The terms of spin 1 of h¹⁶ with a reversed quadrupole force: a test of Hund's first rule by pair counting

16 electrons occupy the 22 states of one l = 5 shell, without spin–orbit coupling. With n_λ the number of pairs of orbital angular momentum λ,
H = 100 n₀ − 84 n₁ − 49 n₂ − 72 n₃ − 14 n₄ − 6 n₅ + 49 n₆ + 41 n₇ + 59 n₈ − 18 n₉ − 39 n₁₀,
scaled and rounded from Coulomb repulsion on a sphere's surface, with the monopole part dropped and the quadrupole part reversed. Bound E, the lowest of the 724 terms of spin 1, and compare it with the term that Hund's rules pick.

Bounds are rounded outwards (lower ones down, upper ones up), the certificate's collected terms down, and the distance to Hund's term down. Gaps and percentages come from the printed numbers.

Hund's term ⁷U occurs once and contains the determinant with m = 5, …, −5 up and m = 5, 4, 3, 2, 1 down. That has n₀ = 5/11, n₁ = 48/11, n₂ = 25/11, n₃ = 413/39, n₄ = 45/11, n₅ = 52/3, n₆ = 65/11, n₇ = 420/17, n₈ = 85/11, n₉ ≈ 33.01 and n₁₀ = 105/11, so, from the unrounded numbers, E(⁷U) ≈ −564.199. Likewise m = 5, 4, 3, 2, 1, 0, −1, −2, −3 up and m = 5, 4, 3, 2, 1, 0, −1 down is a ³(L = 23) state with n₀ = 5/11, n₁ = 45/11, n₂ = 25/11, n₃ = 105/11, n₄ = 45/11, n₅ = 202/13, n₆ ≈ 6.16, n₇ ≈ 22.86, n₈ ≈ 8.97, n₉ ≈ 32.97 and n₁₀ ≈ 13.06, so, from the unrounded numbers, E ≤ −581.9.

Minimizing ⟨H⟩ over mean n_λ ≥ 0, under conditions that every state obeys, bounds E from below. Of the 120 pairs, spin 1 makes Y = n₁ + n₃ + n₅ + n₇ + n₉ = S(S + 1)/2 + 3·16·14/8 = 85 triplets. So E ≥ −8855.0, at n₁ = 85 and n₂ = 35. The squares of the charge and spin multipoles of rank k ≤ 10 can't be negative: G_k = 16 + 2 Σ R_k n_λ ≥ 0 and G′_k = 48 + 2 (Σ_(λ odd) − 3 Σ_(λ even)) R_k n_λ ≥ 0, with the 6j symbol R_k = 11(−1)^λ{5 5 λ; 5 5 k}. The six holes form pairs too. In a channel of w = 2λ + 1 (singlet) or 3(2λ + 1) (triplet) states, reordering the operators counts h_λ = n_λ + w(1 − 2·16/22) ≥ 0 of them, so n₀ ≥ 5/11, n₁ ≥ 45/11, n₂ ≥ 25/11, n₃ ≥ 105/11, n₄ ≥ 45/11, n₅ ≥ 15, n₆ ≥ 65/11, n₇ ≥ 225/11, n₈ ≥ 85/11, n₉ ≥ 285/11 and n₁₀ ≥ 105/11. With v particles unpaired (the seniority), the quasi-spin Casimir gives n₀ = (16 − v)(8 − v)/44. The levels divide into 5 with v = 2, 90 with v = 4 and 629 with v = 6, so n₀ ≤ 21/11.

Each step imposes the violated condition that raises the bound most. Only the closest runners-up are named, and bounds come from the unrounded minima.
1. Imposing n₇ ≥ 225/11 gives E ≥ −6298.2, at n₁ = 710/11, n₂ = 35 and n₇ = 225/11. In its place, G₁ (which was −211) would give −6480.0, G′₁₀ (which was −215) would give −6826.1 and n₉ ≥ 285/11 would give −7145.0.
2. Imposing n₉ ≥ 285/11 gives E ≥ −4588.2, at n₁ = 425/11, n₂ = 35, n₇ = 225/11 and n₉ = 285/11. In its place, G₁ (which was −175) would give −4751.6, n₅ ≥ 15 would give −5128.2 and G′₁₀ (which was −181) would give −5236.7.
3. Imposing n₅ ≥ 15 gives E ≥ −3418.2, at n₁ = 260/11, n₂ = 35, n₅ = 15, n₇ = 225/11 and n₉ = 285/11. In its place, n₈ ≥ 85/11 would give −3753.7.
4. G′₂ = 48 − (1170 n₀ − 351 n₁ + 831 n₂ − 176 n₃ + 180 n₄ + 55 n₅ − 447 n₆ + 198 n₇ − 522 n₈ + 45 n₉ + 675 n₁₀)/195 is −89.6 there. Imposing G′₂ ≥ 0 gives E ≥ −2479.0, at n₁ = 260/11, n₂ ≈ 8.17, n₄ ≈ 26.83, n₅ = 15, n₇ = 225/11 and n₉ = 285/11. In its place, n₈ ≥ 85/11 would give −2583.7.
5. Imposing n₈ ≥ 85/11 gives E ≥ −2206.6, at n₁ = 260/11, n₂ ≈ 16.50, n₄ ≈ 10.78, n₅ = 15, n₇ = 225/11, n₈ = 85/11 and n₉ = 285/11. In its place, G′₁₀ (which was −46) would give −2214.9.
6. G′₅ = 48 + (156 n₀ − 26 n₁ − 22 n₂ + 24 n₃ − 40 n₄ − 11 n₅ + 59 n₆ + 2 n₇ − 66 n₈ − 15 n₉ − 9 n₁₀)/26 is −45.5 there. Imposing G′₅ ≥ 0 gives E ≥ −1896.1, at n₁ ≈ 15.92, n₃ = 7.713, n₅ = 15, n₆ ≈ 3.66, n₇ = 225/11, n₈ = 85/11, n₉ = 285/11 and n₁₀ ≈ 23.61. In its place, G₃ (which was −43) would give −1932.2.
7. Imposing n₆ ≥ 65/11 gives E ≥ −1839.4, at n₁ ≈ 15.04, n₂ ≈ 15.16, n₃ ≈ 8.60, n₅ = 15, n₆ = 65/11, n₇ = 225/11, n₈ = 85/11, n₉ = 285/11 and n₁₀ ≈ 6.20. In its place, G₁₀ (which was −17) would give −1842.7.
8. G₃ = 16 − (2730 n₀ + 2184 n₁ + 1232 n₂ + 129 n₃ − 805 n₄ − 1260 n₅ − 1036 n₆ − 168 n₇ + 924 n₈ + 1260 n₉ − 900 n₁₀)/1365 is −26.8 there. Imposing G₃ ≥ 0 gives E ≥ −1663.2, at n₁ ≈ 12.99, n₃ ≈ 10.65, n₅ = 15, n₆ = 65/11, n₇ = 225/11, n₈ = 85/11, n₉ = 285/11 and n₁₀ = 235/11. In its place, G₈ (which was −13) would give −1697.7.
9. Imposing n₄ ≥ 45/11 gives E ≥ −1558.6, at n₁ ≈ 12.80, n₃ ≈ 10.84, n₄ = 45/11, n₅ = 15, n₆ = 65/11, n₇ = 225/11, n₈ = 85/11, n₉ = 285/11 and n₁₀ = 190/11. In its place, n₀ ≥ 5/11 would give −1590.4.
10. Imposing n₀ ≥ 5/11 gives E ≥ −1485.8, at n₀ = 5/11, n₁ ≈ 12.00, n₃ ≈ 11.64, n₄ = 45/11, n₅ = 15, n₆ = 65/11, n₇ = 225/11, n₈ = 85/11, n₉ = 285/11 and n₁₀ = 185/11. In its place, G₁₀ (which was −13) would give −1544.3.
11. G₁₀ = 16 + (352716 n₀ − 293930 n₁ + 203490 n₂ − 116280 n₃ + 54264 n₄ − 20349 n₅ + 5985 n₆ − 1330 n₇ + 210 n₈ − 21 n₉ + n₁₀)/176358 is −11.2 there. Imposing G₁₀ ≥ 0 gives E ≥ −1473.4, at n₀ = 5/11, n₁ ≈ 6.722, n₂ ≈ 5.084, n₃ ≈ 16.914, n₄ = 45/11, n₅ = 15, n₆ = 65/11, n₇ = 225/11, n₈ = 85/11, n₉ = 285/11 and n₁₀ ≈ 11.734. In its place, G′₁ (which was −49) would give −1474.6.
12. G₁ = 16 − (30 n₀ + 29 n₁ + 27 n₂ + 24 n₃ + 20 n₄ + 15 n₅ + 9 n₆ + 2 n₇ − 6 n₈ − 15 n₉ − 25 n₁₀)/15 is −12.3 there. Imposing G₁ ≥ 0 gives E ≥ −1397.5, at n₀ = 5/11, n₁ ≈ 3.06, n₂ ≈ 1.89, n₃ ≈ 20.57, n₄ = 45/11, n₅ = 15, n₆ = 65/11, n₇ = 225/11, n₈ = 85/11, n₉ = 285/11 and n₁₀ ≈ 14.93. In its place, G′₁₀ (which was −0.97) would give −1468.4.
13. G′₁ = 48 + (90 n₀ − 29 n₁ + 81 n₂ − 24 n₃ + 60 n₄ − 15 n₅ + 27 n₆ − 2 n₇ − 18 n₈ + 15 n₉ − 75 n₁₀)/15 is −26.6 there. Imposing G′₁ ≥ 0 gives E ≥ −1295.4, at n₀ = 5/11, n₁ = 563/88, n₂ ≈ 3.81, n₃ ≈ 14.25, n₄ = 45/11, n₅ = 15, n₆ = 65/11, n₇ = 225/11, n₈ = 85/11, n₉ ≈ 28.90 and n₁₀ ≈ 13.01. In its place, G₉ (which was −5.3) would give −1352.4.
Now all 32 hold. For a certificate, subtract the conditions with rounded multipliers, collect terms, and give all 120 pairs the lowest coefficient:
H ≥ H − 80.3808 h₇ − 49.7308 h₅ − 104.065 h₈ − 91.0077 h₆ − 3.15 G₃ − 29.6154 h₄ − 152.75 h₀ − 16.6962 G₁ − 5.07692 G′₁ − 6.65385 (Y − 85)
≥ 3926.9577 − 43.5192 n₀ − 43.5192 n₁ − 43.5192 n₂ − 43.5192 n₃ − 43.5192 n₄ − 43.5193 n₅ − 43.5193 n₆ − 43.5193 n₇ − 43.5189 n₈ − 43.5193 n₉ − 43.5194 n₁₀
≥ 3926.9577 − 120·43.5194 ≥ −1295.4.

The best S = 1 vector in 1,034 determinants, with n_λ ≈ 0.54, 6.27, 3.47, 12.55, 4.76, 16.60, 5.97, 20.66, 7.75, 28.92, 12.52, gives E ≤ −1124.6. Its excess of 170.8 over −1295.4 comes from the certificate's terms (multiplier times value in the unrounded state), led by 49.7308·1.60 for h₅ (47%), 5.07692·5.25 for G′₁ (16%), 29.6154·0.667 for h₄ (12%), 80.3808·0.208 for h₇ (10%) and 152.75·0.0841 for h₀ (8%). The linear program (10 ms) leaves a gap of 30% of 560.4, that vector's distance to ⁷U. For O cubic in the fermion operators, O†O + OO† ≥ 0 has no three-body part. These T1 and T2 conditions (0.2 s) raise the bound to −1221.6 (gap 17%).
So −657.5 ≤ E − E(⁷U) ≤ −560.4, with the lower bound from the run with T1 and T2, whose own certificate isn't printed. The trial state proves that ⁷U isn't the ground term.

Lower and upper bounds on the lowest term of each spin, measured from ⁷U:
S | how many | linear program | + T1, T2 | at most
3 | 32 | −430.3 | −326.7 | −249.3
2 | 278 | −716.9 | −549.6 | −356.9
1 | 724 | −731.3 | −657.5 | −560.4
0 | 491 | −738.0 | −649.5 | −523.5
These bounds leave S = 1 or 0 open for the ground state.